Slowest relaxation of a stirred mixture of 4 species

N particles react by
2A ⇌ 2B, k = 1 forward, 1 back
A + C ⇌ A + D, k = 1 forward, 1 back
A + C ⇌ B + C, k = 1 forward, 1 back
C + D ⇌ 2D, k = 1 forward, 1 back
at rates k·nn′/N, or k·n(n − 1)/N for like reactants. Bound the master equation's least nonzero decay rate Δ, over all compositions, as N → ∞.

All bounds are rounded outwards (lower ones down, upper ones up). The percentage width comes from the printed bounds.

Write dp/dt = −Hp/N. Detailed balance holds at A:B:C:D = 1:1:1:1, so H is similar to a sum of positive terms hᵢⱼ, one for each pair of particles. It conserves n(C) + n(D). Two particles: H = [[2,−2], [−2,2]] on AA,BB; H = [[2,−1,−1], [−1,1,0], [−1,0,1]] on AC,AD,BC; H = [[1,−2], [−1,2]] on CD,DD; and H = 0 on any other pair. So a pair term has norm 4.

Upper bounds. The fractions obey a′ = −2a² − ac + 2b² + bc, b′ = 2a² + ac − 2b² − bc, c′ = −ac + ad − cd + d², d′ = ac − ad + cd − d². Near an equilibrium, linear observables are eigenfunctions up to an error of order 1/√N, so each nonzero eigenvalue x of the linearized dynamics is at least Δ. Among the species present, its matrix is minus the Jacobian. For absent species it is instead minus the rate matrix of one such particle in that background, which counts as lost when a reaction leaves two of them. For example, by composition A:B:C:D,
0:0:1:0 has [[2,−1,0,0], [−1,1,0,0], [0,0,0,0], [0,0,0,1]], x(x − 1)(x² − 3x + 1) = 0, so Δ ≤ (3 − √5)/2 ≤ 0.3820.
1:1:0:0 has [[4,−4,0,0], [−4,4,0,0], [0,0,1,−1], [0,0,−1,1]]/2, x²(x − 1)(x − 4) = 0, so Δ ≤ 1.
0:0:1:1 has [[1,−1,0,0], [−1,1,0,0], [0,0,1,−1], [0,0,−1,1]]/2, x²(x − 1)² = 0, so Δ ≤ 1.
1:1:1:1 has [[5,−5,0,0], [−5,5,0,0], [0,0,2,−2], [0,0,−2,2]]/4, x²(x − 1)(2x − 5) = 0, so Δ ≤ 1.
1:1:2:2 has [[2,−2,0,0], [−2,2,0,0], [0,0,1,−1], [0,0,−1,1]]/2, x²(x − 1)(x − 2) = 0, so Δ ≤ 1.

Lower bounds. H² sums products of pair terms that coincide (≥ 0), share one particle (T) or are disjoint (R ≥ 0). If T + tR ≥ κH for n particles and some fixed t, averaging over the n-subsets of N particles gives T + tR(n − 3)/(N − 3) ≥ κH(N − 2)/(n − 2). For large N the left side is at most H², so Δ ≥ κ/(n − 2). For n = 3, κ is the least generalized eigenvalue away from the zero mode. On the classes of connected states on which H acts, leaving out repeated spectra:
AAA,ABB: H = [[6,−2], [−6,2]], T = [[24,−8], [−24,8]], κ = 4
AAC,AAD,ABC,ABD,BBC,BBD: H = [[6,−2,−1,0,−2,0], [−2,4,0,0,0,−2], [−2,0,3,−1,−2,0], [0,0,−1,1,0,0], [−2,0,−1,0,4,0], [0,−2,0,0,0,2]], T = [[26,−14,−4,1,−10,4], [−14,12,1,0,4,−4], [−8,2,6,−1,−4,0], [2,0,−1,0,0,0], [−10,4,−2,0,10,0], [4,−4,0,0,0,0]], 3κ⁵ − 20κ⁴ + 16κ³ + 62κ² − 62κ − 20 = 0, κ = −1.633
ACC,ACD,ADD,BCC,BCD,BDD: H = [[4,−1,0,−2,0,0], [−2,4,−4,0,−1,0], [0,−2,4,0,0,0], [−2,0,0,2,0,0], [0,−1,0,0,2,−2], [0,0,0,0,−1,2]], T = [[10,−5,4,−6,1,0], [−10,16,−20,2,−3,2], [4,−10,14,0,1,0], [−6,1,0,4,0,0], [2,−3,2,0,2,−2], [0,1,0,0,−1,0]], (κ − 1)(2κ⁴ − 11κ³ + 3κ² + 27κ + 1) = 0, κ = −1.284
CCD,CDD,DDD: H = [[2,−2,0], [−2,4,−6], [0,−2,6]], T = [[2,−6,12], [−6,20,−42], [4,−14,30]], κ² − 6κ + 1 = 0, κ = 3 − 2√2
That proves nothing.
For n = 4, t = 1, κ is the least generalized eigenvalue away from the zero mode. On the classes of connected states on which H acts:
AAAA,AABB,BBBB: H = [[12,−2,0], [−12,4,−12], [0,−2,12]], T + R = [[120,−24,24], [−144,48,−144], [24,−24,120]], (κ − 8)(κ − 12) = 0, κ = 8
AAAB,ABBB: H = [[6,−6], [−6,6]], T + R = [[48,−48], [−48,48]], κ = 8
the 8 states connected to AAAC: 86κ⁷ − 3042κ⁶ + 41411κ⁵ − 272764κ⁴ + 876360κ³ − 1113760κ² − 8160κ + 220992 = 0, κ = −0.3870
the 9 states connected to AACC: κ = −0.2429
the 8 states connected to ACCC: (κ − 6)(9κ⁶ − 224κ⁵ + 1825κ⁴ − 5618κ³ + 4636κ² + 2568κ − 1856) = 0, κ = −0.6231
CCCD,CCDD,CDDD,DDDD: H = [[3,−2,0,0], [−3,6,−6,0], [0,−4,9,−12], [0,0,−3,12]], T + R = [[6,−12,12,0], [−18,48,−72,72], [12,−48,114,−216], [0,12,−54,144]], (κ − 6)(κ² − 15κ + 6) = 0, κ = (15 − √201)/2
That proves nothing.

Lower bounds on Δ as n grows. Knabe's version uses only the n-particle gap ε and the pair term's norm, and the other columns are κ/(n − 2):
n | largest matrix | gap ε of H ≥ | Knabe (ε − 4)/(n − 2) | t = 0 | t = 1 | t = 100 | seconds
3 | 6 | 0.6369 | none | fails (≈ −1.6) | fails (≈ −1.6) | fails (≈ −1.6) | 0.02
4 | 9 | 1.068 | none | fails (≈ −0.45) | fails (≈ −0.31) | fails (≈ −0.14) | 0.03
5 | 12 | 1.458 | none | fails (≈ −0.15) | fails (≈ −0.040) | 0.128 | 0.04
7 | 20 | 2.14 | none | 0.0455 | 0.137 | 0.318 | 0.1
10 | 36 | 3.244 | none | 0.115 | 0.238 | 0.3725 | 0.1
15 | 72 | 5.169 | 0.0899 | 0.155 | 0.304 | 0.3800 | 0.3
25 | 182 | 9.01 | 0.217 | 0.171 | 0.341 | 0.3809 | 2

So 0.3809 ≤ Δ ≤ 0.3820, a width of 0.29% of the upper bound. A worst state (uncertified) at n = 25, t = 100 has mean composition 48:48:<1:4%, against 0:0:100:0% for the best equilibrium above.